Using the spin of an open shell in a 2-RDM bound: 7 electrons in 5 orbitals of nitrogen dioxide with its O1–N–O3 angle at 180°

Nitrogen dioxide (NO₂, SMILES O=N[O], with its heavy atoms numbered from the left), with its O1–N–O3 angle set to 180°. It lies along y. Bond lengths in Å: O1–N, N–O3 1.18. We keep 7 electrons in 5 localized ROHF/6-31G orbitals of the doublet, and freeze the other 16. Filled in the mean field: 1 = πz(N–O3), 2 = πx(O1–N), 3 = πx(N–O3). Half filled: 4 = πz*(O1–N–O3). Empty: 5 = πx*(O1–N–O3).

H = Σ h_pq E_pq + ½ Σ (pq|rs)(E_pq E_rs − δ_qr E_ps), where E_pq = a_p†a_q + b_p†b_q, and a and b annihilate up and down electrons. Our bounds are for this finite model, defined by these rounded integrals, with h_pq = h_qp, (pq|rs) = (qp|rs) = (rs|pq) and all others zero. All energies are in millihartree.
h11 = −3507, h22 = −2897, h33 = −3475, h44 = −3025, h55 = −2987, h14 = −54, h23 = −142, h25 = 269, h35 = −103
(11|11) = 663, (11|22) = 291, (11|33) = 593, (11|44) = 477, (11|55) = 460, (22|22) = 634, (22|33) = 305, (22|44) = 451, (22|55) = 488, (33|33) = 634, (33|44) = 451, (33|55) = 488, (44|44) = 567, (44|55) = 526, (55|55) = 571
(12|12) = 2, (13|13) = 27, (14|14) = 126, (15|15) = 12, (23|23) = 24, (24|24) = 11, (25|25) = 137, (34|34) = 11, (35|35) = 137, (45|45) = 21
(11|14) = 114, (11|23) = −3, (11|25) = −89, (11|35) = 104, (22|14) = −83, (22|23) = −2, (22|25) = 111, (22|35) = −98, (33|14) = 86, (33|23) = −2, (33|25) = −98, (33|35) = 111, (44|14) = −62, (44|23) = 31, (44|25) = −51, (44|35) = −51, (55|14) = −44, (55|23) = 32, (55|25) = −52, (55|35) = −52
(12|13) = −1, (12|15) = −4, (12|24) = −4, (12|34) = −4, (12|45) = 3, (13|15) = 10, (13|24) = −5, (13|34) = 8, (13|45) = 14, (14|23) = −31, (14|25) = −4, (14|35) = 108, (15|24) = 2, (15|34) = 11, (15|45) = −4, (23|25) = −40, (23|35) = −40, (24|34) = 3, (24|45) = −5, (25|35) = −3, (34|45) = −5

How cheaply can we narrow the window on the energy E of the lowest doublet, and how much comes from its spin alone? The variational 2-RDM (two-electron reduced density matrix) lower bound, or bootstrap, is a semidefinite program. Its unknowns are the one- and two-body moments (expectation values), and it minimizes ⟨H⟩ under conditions that the true state meets. The moments that it finds, the minimizer, need not be those of any state. They can be taken real, and averaged over spin rotations and the changes of orbitals' signs that leave H unchanged. For an open shell, averaging over rotations makes the program smaller but the bound weaker. We start with the sum rules ⟨N⟩ = 7, ⟨E_pq N⟩ = 7⟨E_pq⟩ and ⟨S²⟩ = ¾, and with ⟨O†O⟩ ≥ 0 for every O that removes two electrons (the P condition), adds two (Q) or moves one (G). Our plan from the start is to take the state with Sz = S in place of the average over rotations. In the first step we compare that with some cheap conditions, and then we set a target for the gap. At each later step we try further conditions, going on to larger ones, up to a limit, if none gains much. We shortlist them by their results, and from that list keep the cheapest that meets the target, or else the cheapest that gains at least three quarters as much as the best.

For orbital 1, say, α1 = a1†a1, β1 = b1†b1, α1′ = 1 − α1, n1 = E11, m1 = 2 − n1, q1 = n1 − 1, S1 is its spin, and z1, s1 and d1 project on zero, single and double occupation. A configuration lists the number of electrons in each orbital. The upper bound comes from a trial state, here the lowest doublet eigenvector, at −13647.390. Its main configurations, with their weights rounded down, are 22210 94.1%, 12121 1.7%, 20212 1.6%, 22012 1.4%, 22111 0.27%, 12022 0.16%. Numbers are computed in floating point unless they are called proved. Proved bounds are rounded outwards. Unproved energies and gains can be off by 1 in their last digit, as we round them so that they add up. Working uses the printed numbers, an expectation value given without working uses the unrounded moments, and a 0 may be a small number rounded.

Step 1. P, Q and G give −13649.615, which leaves a gap of 2.225. We show a few of the moments, rounded, in units of 10⁻⁴. We mostly pick ones that differ a lot from the trial state's, or that a test below depends on.
moment | meaning | trial state | minimizer
d5 | πx*(O1–N–O3) doubly occupied | 350 | 392
q4 | excess electrons in πz*(O1–N–O3) | 214 | 185
z2 | πx(O1–N) empty | 164 | 173
S2·S4 | spin correlation of πx(O1–N) and πz*(O1–N–O3) | −3 | −41
S4·S5 | spin correlation of πz*(O1–N–O3) and πx*(O1–N–O3) | 9 | 101
E54² | a pair from πz*(O1–N–O3) to πx*(O1–N–O3) | −12 | −239
E51E43 | electrons from πz(N–O3) to πx*(O1–N–O3) and from πx(N–O3) to πz*(O1–N–O3) | 670 | 444
Against the trial state, the minimizer changes the terms of H that move no electrons by +4.14. Among the others, it saves most on moving two electrons from πz(N–O3) and πx(N–O3) to πz*(O1–N–O3) and πx*(O1–N–O3) (−2.24), then an electron from πz(N–O3) to πz*(O1–N–O3) (−1.48), then a pair from πx(O1–N) to πx*(O1–N–O3) (−0.68).

In this step we search separately for inequalities that involve the total spin, and reserve up to two numbered tests for them, even if other kinds of test promise more. To find the other numbered tests, we scan thousands of simple inequalities and equations at the minimizer, and pick a few that it breaks, favouring short ones with a large estimated gain.

(1) While πx(O1–N) holds one electron, the other orbitals have spin 0 or 1, to make ½ in all. Then S2·S = ½(S² + S2² − (S − S2)²) is ¾ or −¼. So S2·S ≥ −¼ s2.
⟨S2·S⟩ = ⟨¾ s2 + S1·S2 + S2·S3 + S2·S4 + S2·S5⟩ = ¾(36) + (−3) + (−12) + (−41) + (−18) = −47
⟨¼ s2 + S2·S⟩ = ¼(36) + (−47) = −38, which is impossible. The trial state gives 7.5. Mixing in 38/45.5 ≈ 84% of the trial state would repair it, so alone it can close at most that much of the gap.

(2) An orbital that is empty or doubly occupied acts as a spin ½ (Anderson's pseudospin), which adding a pair flips. W = ¼[(n4 − 1)(n5 − 1) − (E45² + E54²)] is a product of the pseudospins of πz*(O1–N–O3) and πx*(O1–N–O3). It is ¼ or −¾ if neither is singly occupied, and otherwise 0. So W ≤ ¼(1 − s4).
⟨¼(1 − s4) − W⟩ = ⟨¼ + ¼ q4 − ¼ s4 − ¼ q4n5 + ½ E54²⟩ = 2500 + ¼(185) − ¼(9770) − ¼(227) + ½(−239) = −72.5, which is impossible. The trial state gives 46. So alone it can close at most 72.5/118.5 ≈ 61% of the gap.

(3) The spin of πz*(O1–N–O3) can couple to πx*(O1–N–O3) only while that holds one electron, and S4·S5 is −¾ in a singlet and ¼ in a triplet. So S4·S5 ≤ ¼ s5.
⟨¼ s5 − S4·S5⟩ = ¼(244) − 101 = −40, which is impossible. The trial state gives 45. So alone it can close at most 40/85 ≈ 47% of the gap.

Erdahl's T1 condition is ⟨O†O + OO†⟩ ≥ 0 for any sum O of products of three annihilators. The three-body terms cancel. T2 is like T1, but for products of a creator followed by two annihilators. Three sets in braces give the orbitals for each of O's three factors. Doublet or quartet limits O to that spin. We can ask that a few orbitals have a positive reduced density matrix, with only the electron numbers and spins that the other orbitals can complete. Its higher moments are new unknowns, shared with any other condition on those orbitals.
A condition's cost is its number of Lagrange multipliers: one for an equation or inequality, and r(r + 1)/2 for each spin block with r rows, which makes 1000 for P, Q and G. Its least eigenvalue is that of its matrix at the current minimizer, in the moments' units, with a row for each distinct product of operators. Its gain is the rise in the bound when we add it and solve again. A density matrix has a row for each allowed state. Higher moments are chosen to make the least eigenvalue as large as possible, even where kept conditions share them.
Instead of averaging over rotations, we can take the member |ψ⟩ of the multiplet with Sz = S. Its up and down moments are then separate unknowns, the sum rules say that N↑ − 4, N↓ − 3 and S₊ = Σ a_p†b_p annihilate it, and each block has one change in Sz instead of one spin.
To search for good orbitals for a type of condition, we estimate the gains of many choices, solve with up to three of the most promising, and list the best. Other candidates may just take the orbitals of a numbered test. In all we solve with 15 conditions, and list 11.
condition | cost | least eigenvalue | gain
(1) alone | 1 | – | 0.042
(2) alone | 1 | – | 0.166
(3) alone | 1 | – | 0.018
(1) for every choice of orbitals | 5 | – | 0.042
density matrix of {4,5} | 14 | −37 | 0.170
(3) for every choice of orbitals | 20 | – | 0.018
doublet T2 on {3,5}†{1,4}{3,5} | 136 | −121 | 0.164
density matrix of {1,3,4,5} | 296 | −14 | 1.434
T1 on {3,4,5}{3,4,5}{1,2,4,5} | 379 | −62 | 0.178
T2 on {1,3,4,5}†{3,4}{4,5} | 484 | −109 | 0.393
P, Q and G for Sz = S | 2795 | – | 1.709
Taking Sz = S gains most in this table, but we put a low cap on the others' cost. Adding all of T1 instead would gain 0.339 at a cost of 875. As planned, we take Sz = S from now on, and the gap falls to 0.516. We set a target of 0.04.

Step 2. The unit is now 10⁻⁵.
moment | meaning | trial state | minimizer
m2q4 | holes in πx(O1–N) times excess electrons in πz*(O1–N–O3) | 181 | 542
q4n5 | excess electrons in πz*(O1–N–O3) times electrons in πx*(O1–N–O3) | 2232 | 2541
α4 − β4 | spin density of πz*(O1–N–O3) | 97708 | 97411
α5 − β5 | spin density of πx*(O1–N–O3) | 495 | 671
E41E53 | electrons from πz(N–O3) to πz*(O1–N–O3) and from πx(N–O3) to πx*(O1–N–O3) | −17602 | −17971

The negative eigenvalues of the whole T1 matrix, over spin orbitals, add up to −492 in those units, with most weight on products of the orbitals 355 (19%), 224 (13%), 155 (13%) and 135 (10%). Those of T2 add up to −8005, led by 5†24 (7%), 2†35 (7%), 3†24 (5%) and 2†15 (4%).

(4) In a doublet, the spins of πx(N–O3) and πx*(O1–N–O3) are correlated equally along every axis, since 3 S3z S5z − S3·S5 has spin 2, which can't couple ½ to ½.
⟨3 S3z S5z − S3·S5⟩ = ⟨−½ α3′α5 + ½ β3′α5 + ½ α3′β5 + a3†b5†b3a5 − ½ β3′β5⟩ = −½(2891) + ½(1854) + ½(1719) + 908 − ½(2574) = −38, which is impossible.

(5) X = β3′ + α4 − α1′ − β5 takes integer values, so X(X − 1) ≥ 0.
⟨½X(X − 1)⟩ = ⟨α1′ + β5 − α1′β3′ − α1′α4 + α1′β5 + β3′α4 − β3′β5 − α4β5⟩ = 42 + 4333 − 21 − 42 + 17 + 2522 − 2574 − 4296 = −19, which is impossible. The trial state gives 39. So alone it can close at most 19/58 ≈ 33% of the gap.

Braces limit O to some orbitals. Spin-resolved P, Q and G count only the part of O|ψ⟩ whose spin equals its Sz = M ≥ 0. With O′ = [S₊, O] and O″ = [S₊, O′], its squared norm is ⟨O†O⟩ − ⟨O′†O′⟩/(2M + 2) + ⟨O″†O″⟩/(2(2M + 2)(2M + 3)). The quadrupole sum rules say that all two-body operators of spin 2 have zero expectation in a doublet.
We solve with 11 conditions, and list 9.
condition | cost | least eigenvalue | gain
(5) alone | 1 | – | 0.007
(5) for every choice of orbitals | 30 | – | 0.007
quadrupole sum rules | 55 | – | 0.161
T1 on {3}{2,5}{2,3,5} | 58 | −45 | 0.015
T1 on {2,3,5} | 92 | −45 | 0.016
T2 on {2,5}†{4}{2,3} | 176 | −55 | 0.073
spin-resolved Q | 380 | 0 | 0.000
spin-resolved P | 380 | 118 | 0.000
spin-resolved G | 1600 | −40 | 0.077
We keep the quadrupole sum rules, and the gap falls to 0.355.

Step 3. The unit is now 10⁻⁴.
moment | meaning | trial state | minimizer
s4 | πz*(O1–N–O3) singly occupied | 9781 | 9765
m2q4 | holes in πx(O1–N) times excess electrons in πz*(O1–N–O3) | 18 | 35
α1 − β1 | spin density of πz(N–O3) | 215 | 225
α4 − β4 | spin density of πz*(O1–N–O3) | 9771 | 9755
E41E53 | electrons from πz(N–O3) to πz*(O1–N–O3) and from πx(N–O3) to πx*(O1–N–O3) | −1760 | −1790

The negative eigenvalues of T1 add up to −19, led by 345 (20%), 155 (20%), 224 (14%) and 234 (11%). Those of T2 add up to −384, led by 5†24 (6%), 2†15 (6%), 3†24 (5%) and 2†35 (5%).

We solve with 14 conditions, and list 9.
condition | cost | least eigenvalue | gain
T1 on {1,2,3} | 92 | 9427 | 0.000
density matrix of {2,3,5} | 100 | – | 0.028
T2 on {2,5}†{4}{2,3} | 176 | −2.1 | 0.024
density matrices of all pairs | 210 | – | 0.000
spin-resolved P | 380 | 8.6 | 0.000
spin-resolved Q | 380 | 0 | 0.000
T1 on {1,2,3,4} | 620 | 2.1 | 0.000
T2 on {3,5}†{1,4}{2,3} | 672 | −6.5 | 0.119
spin-resolved G | 1600 | −0.73 | 0.018
We keep T2 on {3,5}†{1,4}{2,3}, and the gap falls to 0.236.

Step 4. The unit is now 10⁻⁵.
moment | meaning | trial state | minimizer
s4 | πz*(O1–N–O3) singly occupied | 97808 | 97698
m2q4 | holes in πx(O1–N) times excess electrons in πz*(O1–N–O3) | 181 | 339
α4 − β4 | spin density of πz*(O1–N–O3) | 97708 | 97566
α5 − β5 | spin density of πx*(O1–N–O3) | 495 | 571
E41E53 | electrons from πz(N–O3) to πz*(O1–N–O3) and from πx(N–O3) to πx*(O1–N–O3) | −17602 | −17776
Against the trial state, the minimizer changes the terms of H that move no electrons by +0.576. Among the others, it saves most on moving two electrons from πz(N–O3) and πx(N–O3) to πz*(O1–N–O3) and πx*(O1–N–O3) (−0.339), then a pair from πx(O1–N) to πx*(O1–N–O3) (−0.318), then a pair from πx(N–O3) to πx*(O1–N–O3) (−0.297).

The negative eigenvalues of T1 add up to −85, led by 155 (37%), 135 (14%), 345 (13%) and 224 (11%). Those of T2 add up to −2931, led by 3†24 (7%), 2†13 (6%), 2†35 (5%) and 5†24 (5%).

T2′ extends T2 by letting each of its two squares add its own single annihilators, on any of the same orbitals, to O.
We solve with 15 conditions, and list 10.
condition | cost | least eigenvalue | gain
spin-resolved Q | 380 | 0 | 0.000
spin-resolved P | 380 | 108 | 0.000
T2 on {2,3,5}†{3}{2,3,5} | 504 | −18 | 0.021
T1 on {1,2,3,4} | 620 | 43 | 0.000
T1 on {1,4}{2,3,5}{2,3,5} | 642 | −48 | 0.036
spin-resolved G | 1600 | −3.2 | 0.010
T2′ on {2,3,5}†{3,5}{2,3,5} | 1650 | −39 | 0.048
T2′ on {2,3,5} | 1896 | −46 | 0.049
all of T1 | 2660 | −49 | 0.043
T2 on {2,3}†{2,3,4,5}{1,2,3,4,5} | 5112 | −80 | 0.119
We keep T2 on {2,3}†{2,3,4,5}{1,2,3,4,5}, and the gap falls to 0.117.

Step 5.
moment | meaning | trial state | minimizer
s4 | πz*(O1–N–O3) singly occupied | 97808 | 97745
m2q4 | holes in πx(O1–N) times excess electrons in πz*(O1–N–O3) | 181 | 274
α4 − β4 | spin density of πz*(O1–N–O3) | 97708 | 97626
α5 − β5 | spin density of πx*(O1–N–O3) | 495 | 541
E41E53 | electrons from πz(N–O3) to πz*(O1–N–O3) and from πx(N–O3) to πx*(O1–N–O3) | −17602 | −17812

The negative eigenvalues of T1 add up to −92, led by 224 (23%), 155 (22%), 135 (15%) and 345 (13%). Those of T2 add up to −1565, led by 5†24 (8%), 2†15 (8%), 3†15 (6%) and 2†35 (6%).

We solve with 7 conditions, and list 6.
condition | cost | least eigenvalue | gain
spin-resolved Q | 380 | 0 | 0.000
spin-resolved P | 380 | 89 | 0.000
T1 on {1,4}{2,3,5}{2,3,5} | 642 | −75 | 0.045
T2 on {2,3,5}†{1,4}{3,5} | 1488 | −49 | 0.092
spin-resolved G | 1600 | −3.2 | 0.009
all of T1 | 2660 | −83 | 0.051
The last addition has raised the gain of T1 on {1,4}{2,3,5}{2,3,5} from 0.036 to 0.045. We keep T2 on {2,3,5}†{1,4}{3,5}, and the gap falls to 0.025.

That meets the target. All three spin-resolved conditions and the quadrupole sum rules, in place of our additions, would leave 0.337. Leaving out each addition in turn would lose 0.061, 0.000, 0.044 and 0.092. So T2 on {3,5}†{1,4}{2,3}, the costliest that the target can spare, could now be dropped, which would save 672 and leave a gap of 0.025. For comparison, P, Q and G for Sz = S would leave 0.329 with all of T1 at a cost of 2660, or 0.000 with all of T2′ at a cost of 36960.

For the conditions that we kept, the Lagrange multipliers write H as a constant plus terms with nonnegative expectation values (a sum-of-squares certificate, too long to print). Rounding them and the trial state, checking in exact arithmetic and rounding the result outwards proves −13647.415 ≤ E ≤ −13647.390.
Evaluating the certificate in the trial state shows where the remaining gap is, rounded so as to add up: 0.001 in Q, 0.022 in G, 0.001 in T2 on {2,3}†{2,3,4,5}{1,2,3,4,5} and 0.001 in T2 on {2,3,5}†{1,4}{3,5}. The other conditions have under 0.001 each.